Quantum Max Cut on a fan of 5 triangles, with weights

On 7 qubits, hᵢⱼ = (1 − SWAPᵢⱼ)/2 projects on a singlet. Bound the top eigenvalue λ of Σ w hᵢⱼ over the 11 edges:
w = 3 on 1–7, 2–3, 4–5, 6–7
w = 2 on 1–2, 3–7, 4–7, 5–6
w = 1 on 2–7, 3–4, 5–7

Bounds are rounded outwards (lower ones down, upper ones up). Percentages come from the printed bounds, and the share of λ that the matching achieves is rounded down.

Any state's score bounds λ from below. A maximum cut, {1,3,4,6} | {2,5,7}, misses 2–7, 3–4, 5–7, and scores 20/2 as a product state. Singlets on the matching 2–3, 4–5, 6–7 leave 1/4 on the other edges, and score 9 + 14/4 = 12.5.

From above, a star of d edges has Σh ≤ (d+1)/2, so the positive parts of 2⟨h⟩ − 1 form a fractional matching. Its dual, yᵢ + yⱼ ≥ w with y = 3 on {2,7}, 2 on {5} and 1 on {4} (0 elsewhere), gives λ ≤ (23 + 9)/2 = 16.

Squares of Hermitian operators are nonnegative, and expand by h² = h and {hᵢⱼ, hᵢₖ} = (hᵢⱼ + hᵢₖ − hⱼₖ)/2. Images are under (1 6)(2 5)(3 4).
  (9 − 5h₁₂ − 7h₂₃ − 2h₂₇)² = 81 − 42.5h₁₂ − 52.5h₂₃ − 20h₂₇ − 17.5h₁₃ − 5h₁₇ − 7h₃₇, weight 8, 2 images
  (6 − 4h₂₃ − 3h₃₄ − 2h₃₇)² = 36 − 22h₂₃ − 18h₃₄ − 13h₃₇ − 6h₂₄ − 4h₂₇ − 3h₄₇, weight 4, 2 images
  (9 − 5(h₁₇ + h₆₇) − 2(h₃₇ + h₄₇))² = 81 − 42.5(h₁₇ + h₆₇) − 20(h₃₇ + h₄₇) − 5(h₁₃ + h₁₄ + h₃₆ + h₄₆) − 12.5h₁₆ − 2h₃₄, weight 11
The weighted sum is ≥ 0, with constant 2×8×81 + 2×4×36 + 11×81 = 2475. Dropping non-edges, each coefficient of −h should reach 170w:
  1–2, 5–6: 8×42.5 = 340
  1–7, 6–7: 8×5 + 11×42.5 = 507.5, short by 2.5 each
  2–3, 4–5: 8×52.5 + 4×22 = 508, short by 2 each
  2–7, 5–7: 8×20 + 4×4 = 176
  3–4: 2×4×18 + 11×2 = 166, short by 4
  3–7, 4–7: 8×7 + 4×13 + 4×3 + 11×20 = 340
Since h ≤ 1, λ ≤ (2475 + 13)/170 < 14.6353.

Diagonalization certifies 14.02470 ≤ λ ≤ 14.02471. Measured from the lower end, the stars are 14% off and these squares 4.4%. At level k of a hierarchy, a semidefinite program finds the best sum of squares of degree-k polynomials in Paulis or swaps:
  Pauli level 1 (12 moments): λ ≤ 18.5001, 32% off
  swap level 1 (69 moments): λ ≤ 14.0634, 0.28% off
  Pauli level 2 (69 moments): λ ≤ 14.0287, 0.029% off
  swap level 2 (125 moments, 0.7 s): λ ≤ 14.02471, <0.001% off

Uncertified ⟨h⟩ at swap level 1 (in brackets, the top eigenstate), for one edge of each symmetry class: 0.55 (0.55) on 1–2, 0.70 (0.70) on 1–7, 0.90 (0.90) on 2–3, 0.10 (0.10) on 2–7, 0.25 (0.23) on 3–4, 0.45 (0.45) on 3–7.

Total spin 7/2 scores 0. For each lower total spin S, the top eigenvalue, and its bound from swap level 1 with ⟨hS²⟩ = S(S+1)⟨h⟩ imposed:
  S = 5/2, irrep [6,1], dimension 7 − 1 = 6: x/2 ≈ 7.348, where x³ − 28x² + 236x − 595 = 0; bound 7.349
  S = 3/2, irrep [5,2], dimension 21 − 7 = 14: 10.825; bound 11.258
  S = 1/2, irrep [4,3], dimension 35 − 21 = 14: 14.025; bound 14.047
Only S = 1/2 has a bound reaching λ.

By the printed squares alone, the matching achieves 12.5/14.6353 ≥ 85.4% of λ.